Bottom of the lowest band, from local energies, in a base-centred orthorhombic lattice with space group Ama2

A particle in the infinite continuum has H = −∇² + V, where

V = −0.3 C₁ − 0.3 C₂ − 0.3 C₃
C₁ = cos y cos z
C₂ = cos y sin z
C₃ = sin x sin y cos z

The coordinates are the phases bᵢ·r of the conventional cell's reciprocal basis, so ∇² = ∂x² + 0.75∂y² + 1.25∂z², with energies in units of ħ²b₁²/2m. Reciprocal vectors G = (h, j, l) have integer entries with j + l even, and |G|² = h² + 0.75j² + 1.25l². Bound the least energy E₀, which is measured from V's mean.

Bounds are rounded outwards (lower ones down, upper ones up). Percentages come from the printed numbers.

Term by term V ≥ −(0.3×1 + 0.3×1 + 0.3×1) = −0.9, and subdividing the cell proves V ≥ v = −0.486. To improve on E₀ ≥ −0.486, write H = (∇ + ∇S)†·(∇ + ∇S) + ε, with S real and periodic. Here ε = V + ∇²S − |∇S|² is the local energy of exp(−S). The first term is nonnegative and annihilates exp(−S), so min ε ≤ E₀ ≤ max ε (Barta).

Build S from C₁, C₂ and C₃. Each symmetrized wave C below has −∇²C = tC, so its coefficient in ∇Cᵢ·∇Cⱼ is that in CᵢCⱼ times (tᵢ + tⱼ − t)/2.

wave | t | size at most
C₁ | 2 | 1
C₂ | 2 | 1
C₃ | 3 | 1
C₄ = cos 2y | 3 | 1
C₅ = cos 2x | 4 | 1
C₆ = sin x sin 2y | 4 | 1
C₇ = cos 2z | 5 | 1
C₈ = sin 2z | 5 | 1
C₉ = cos 2x cos 2y | 7 | 1
C₁₀ = cos 2y cos 2z | 8 | 1
C₁₁ = cos 2y sin 2z | 8 | 1
C₁₂ = cos 2x cos 2z | 9 | 1
C₁₃ = sin x sin 2y cos 2z | 9 | 1
C₁₄ = sin x sin 2y sin 2z | 9 | 1
C₁₅ = cos 2x cos 2y cos 2z | 12 | 1

C₁² = 1/4 + (1/4) C₄ + (1/4) C₇ + (1/4) C₁₀, so |∇C₁|² = 1/2 + (1/8) C₄ − (1/8) C₇ − (1/2) C₁₀
C₁C₂ = (1/4) C₈ + (1/4) C₁₁, so ∇C₁·∇C₂ = −(1/8) C₈ − (1/2) C₁₁
C₁C₃ = (1/4) C₆ + (1/4) C₁₃, so ∇C₁·∇C₃ = (1/8) C₆ − (1/2) C₁₃
C₂² = 1/4 + (1/4) C₄ − (1/4) C₇ − (1/4) C₁₀, so |∇C₂|² = 1/2 + (1/8) C₄ + (1/8) C₇ + (1/2) C₁₀
C₂C₃ = (1/4) C₁₄, so ∇C₂·∇C₃ = −(1/2) C₁₄
C₃² = 1/8 − (1/8) C₄ − (1/8) C₅ + (1/8) C₇ + (1/8) C₉ − (1/8) C₁₀ − (1/8) C₁₂ + (1/8) C₁₅, so |∇C₃|² = 3/8 − (3/16) C₄ − (1/8) C₅ + (1/16) C₇ − (1/16) C₉ + (1/8) C₁₀ + (3/16) C₁₂ − (3/8) C₁₅

For S = s₁C₁ + s₂C₂ + s₃C₃, ε has mean −0.5 s₁² − 0.5 s₂² − 0.375 s₃², and its terms include C₁ times −0.3 − 2 s₁, C₂ times −0.3 − 2 s₂ and C₃ times −0.3 − 3 s₃.

The coefficients −0.15, −0.15 and −0.1 would make ∇²S cancel V. Taking just that, S = −0.15 C₁ − 0.15 C₂ − 0.1 C₃ gives
ε = −0.02625 − 0.00375 C₄ + 0.00125 C₅ − 0.00375 C₆ − 0.000625 C₇ + 0.005625 C₈ + 0.000625 C₉ − 0.00125 C₁₀ + 0.0225 C₁₁ − 0.001875 C₁₂ + 0.015 C₁₃ + 0.015 C₁₄ + 0.00375 C₁₅.
The waves add up to at most 0.07500 in size, so E₀ ≥ −0.1013.

Tuned for the true minimum, S = −0.14 C₁ − 0.14 C₂ − 0.094 C₃ gives
ε = −0.0229135 − 0.02 C₁ − 0.02 C₂ − 0.018 C₃ − 0.00324325 C₄ + 0.0011045 C₅ − 0.00329 C₆ − 0.00055225 C₇ + 0.0049 C₈ + 0.00055225 C₉ − 0.0011045 C₁₀ + 0.0196 C₁₁ − 0.00165675 C₁₂ + 0.01316 C₁₃ + 0.01316 C₁₄ + 0.0033135 C₁₅.
Subdivision proves −0.0633 ≤ ε ≤ 0.032 everywhere.

Since min ε is concave in S, it can be maximized numerically, and then proved by subdivision. The listed waves join S in order of their terms' sizes in the last ε above. The shortfall is measured from the upper end of −0.026086 ≤ E₀ ≤ −0.026085, which Ritz's method and a Schur complement give in 611 fully symmetric functions (the ground state is positive, so it has that symmetry).

waves in S | rounded coefficients of C₁, C₂, C₃ | E₀ ≥ | relative shortfall | time
C₁, C₂ and C₃ | −0.14, −0.14, −0.094 | −0.0624 | 139% | 73 ms
+ C₁₁, C₁₃ | −0.14, −0.14, −0.099 | −0.0501 | 92% | 0.1 s
+ C₈, C₁₄, C₁₅ | −0.15, −0.15, −0.099 | −0.0353 | 35% | 0.3 s
+ C₄, C₅, C₆, C₇, C₉, C₁₀, C₁₂ | −0.15, −0.15, −0.100 | −0.0280 | 7.3% | 1.1 s
+ 15 more from the previous row's ε | −0.15, −0.15, −0.100 | −0.02644 | 1.4% | 0.9 s

Second-order perturbation theory gives −0.3²×(1/4)/2 − 0.3²×(1/4)/2 − 0.3²×(1/8)/3 ≈ −0.02625, which is provably too low, by about 0.63% of |E₀|.

Scale V by λ, and compare the first row's bound and relative shortfall with those of the Schur complement on the 6 functions of least t, which lowers λV among the rest to a floor proved afresh for each λ. Barta's bounds use the unrounded coefficients.

λ | E₀ at most | floor of λV | rounded coefficients in S | Barta | Schur
0.25 | −0.0016399742 | −0.122 | −0.037, −0.037, −0.025 | −0.00415 (153%) | −0.0016399840 (0.00060%)
1 | −0.026085 | −0.486 | −0.14, −0.14, −0.094 | −0.0624 (139%) | −0.026096 (0.042%)
4 | −0.3848 | −1.95 | −0.43, −0.42, −0.28 | −0.681 (77%) | −0.3948 (2.6%)
16 | −3.73 | −7.77 | −0.99, −0.97, −0.74 | −4.69 (26%) | −5.66 (52%)

Barta's bound is the higher only at λ = 16.